Contact forces on a line: energy bounds for ABCD with masses 1 : 4 : 1 : 2

Particles on a continuous line, at zero total momentum, have H = Σpᵢ²/2mᵢ − Σgᵢⱼ δ(xᵢ − xⱼ), with ħ = 1, masses m_A = 1, m_B = 4, m_C = 1 and m_D = 2, and couplings g_AB = 1, g_AC = 2, g_AD = 2, g_BC = 2, g_BD = −1 and g_CD = 2. Bound the bottom E of the spectrum of ABCD, and test its stability.

Bounds given as decimals are rounded outwards (lower ones down, upper ones up), and decimal values of ε down. Percentages come from the printed numbers.

Pairs. If the kinetic energy is shared out as Σaᵢⱼpᵢⱼ², with pᵢⱼ conjugate to xᵢ − xⱼ, each attractive pair contributes at least −g²/4a. With μ the reduced mass, the naive a = 1/(6μ) drops the pairs' overall motion, and Hall and Post's a = (mᵢ + mⱼ)/(2μΣm) does not. Their optimized version also mixes spectators' momenta into each pᵢⱼ (particles are numbered alphabetically). Percentages are gaps to the best upper bound, relative to its size.
The attractive pairs AB, AC, AD, BC and CD get a = (5/24, 1/3, 1/4, 5/24, 1/4) and E ≥ −6/5 − 3 − 4 − 24/5 − 4 = −17 (139%), or a = (25/64, 1/4, 9/32, 25/64, 9/32) and E ≥ −16/25 − 4 − 32/9 − 64/25 − 32/9 = −644/45 (101%). With p₁₂ = (p₁ − p₂)/2 − (13/96)p₃ − (1/24)p₄, p₁₃ = (p₁ − p₃)/2 − (9/104)p₂ − (3/104)p₄, p₁₄ = (p₁ − p₄)/2 − (5/94)p₂ − (4/47)p₃, p₂₃ = (p₂ − p₃)/2 + (2/39)p₁ + (1/78)p₄ and p₃₄ = (p₃ − p₄)/2 − (5/88)p₁ + (1/22)p₂, the shares can be a = (0.2296, 0.4833, 0.4580, 0.4180, 0.4519), rounded down, and E ≥ −9.947 (40%).

Orderings. Cut space into the orderings of the particles, and split each contact's g into shares y and y′ for the two orderings that meet there. In one ordering, give the particles numbers u that step up by y from left to right. Completing the squares |∂ᵢΨ + 2mᵢuᵢΨ|², with Σmu shifted to 0, absorbs those shares and leaves the energy ε = −2[Σmu² − (Σmu)²/Σm], so E ≥ min ε. One choice is y = g/2. Another is Barta's, 2mᵢuᵢ = −∂ᵢ ln ψ for ψ = exp(−Σκᵢⱼ|xᵢ − xⱼ|) with κ = μg, and then ε is ψ's local energy. Mirror images are counted together.
Here κ = 4/5 (AB), 1 (AC), 4/3 (AD), 8/5 (BC), −4/3 (BD) and 4/3 (CD).
ordering | ε for y = g/2 | 2mu from ψ | its ε
ABCD | −215/16 | −47/15, 8/15, 19/15, 4/3 | −6.192
ABDC | −7/4 | −47/15, 8/15, −4/3, 59/15 | −13.125
ACBD | −7 | −47/15, −29/15, 56/15, 4/3 | −8.965
ACDB | −23/4 | −47/15, −29/15, 4, 16/15 | −273/25
ADBC | −47/16 | −47/15, 4/3, −32/15, 59/15 | −13.658
ADCB | −20 | −47/15, 4/3, 11/15, 16/15 | −5.765
BACD | −71/4 | −16/15, −23/15, 19/15, 4/3 | −2.565
BADC | −13 | −16/15, −23/15, −4/3, 59/15 | −9.498
BCAD | −103/4 | −16/15, −11/15, 7/15, 4/3 | −0.965
BDAC | −23/4 | −16/15, −4, 17/15, 59/15 | −313/25
CABD | −15/4 | −59/15, −17/15, 56/15, 4/3 | −10.565
CBAD | −159/16 | −59/15, 32/15, 7/15, 4/3 | −8.858
Halving is limited by BCAD, where u = (0, 1, 2, 3) and E ≥ −2[23 − 9²/8] = −103/4 (262%). Barta's choice is limited by ADBC, and gives E ≥ −13.658 (92%).

Best shares. Maximizing min ε, with y + y′ ≥ g at each contact, is a convex problem, whose solution is rounded here. The last column compares its multipliers with the orderings' probabilities in the best one-term trial state, each rounded so that they add up to 1.
ordering | y | ε | probability
ABCD | 1.3, 0.76, 0.2 | −7.746 | 0.081 / 0.088
ABDC | 1.34, −0.48, 1.8 | −7.758 | 0.089 / 0.066
ACBD | 0.74, 1.24, −0.24 | −7.724 | 0.077 / 0.068
ACDB | 0.77, 1.49, −0.76 | −7.751 | 0.094 / 0.071
ADBC | 1.42, −0.52, 1.72 | −7.754 | 0.117 / 0.078
ADCB | 1.34, 0.51, 0.28 | −7.747 | 0.087 / 0.109
BACD | −0.3, 1.32, 0.48 | −7.802 | 0.065 / 0.106
BADC | −0.34, 0.86, 1.52 | −7.760 | 0.079 / 0.079
BCAD | 0.31, 0.68, 0.66 | −7.753 | 0.066 / 0.126
BDAC | −0.74, 1.14, 1.23 | −7.749 | 0.085 / 0.061
CABD | 1.26, 0.87, −0.26 | −7.761 | 0.069 / 0.058
CBAD | 1.69, 0.13, 0.58 | −7.758 | 0.091 / 0.090
So E ≥ −7.802, and with six decimals in y, E ≥ −7.754 (9.0%, 0.09 s).

Upper bounds. The state exp(−Σ c × gap between neighbours) is continuous if each rate c depends only on the two groups that the gap separates, and an ordering then has weight Π1/c, as does its mirror image.
Barta's ψ has c = 47/15 (A|BCD), 16/15 (B|ACD), 59/15 (C|ABD), 4/3 (D|ABC), 13/5 (AB|CD), 76/15 (AC|BD) and 9/5 (AD|BC), and the weighted mean of its unrounded ε gives E ≤ −5.409. Rates (3, 2.5, 3.5, 2.6, 3.7, 4.8, 3.1) give −6.975, and a sum of six such terms gives −7.111 (6.2 s).

Result. The same method bounds the fragments, whose energies are the break-up thresholds. For the whole cluster, −7.754 ≤ E ≤ −7.111. The thresholds obey E(ACD) ≥ −4.889, E(ABC) ≥ −3.938, E(BCD) ≥ −3.136 and E(BC) + E(AD) ≥ −2.934, and the rest are no lower than the last, so ABCD is stable by at least 2.2.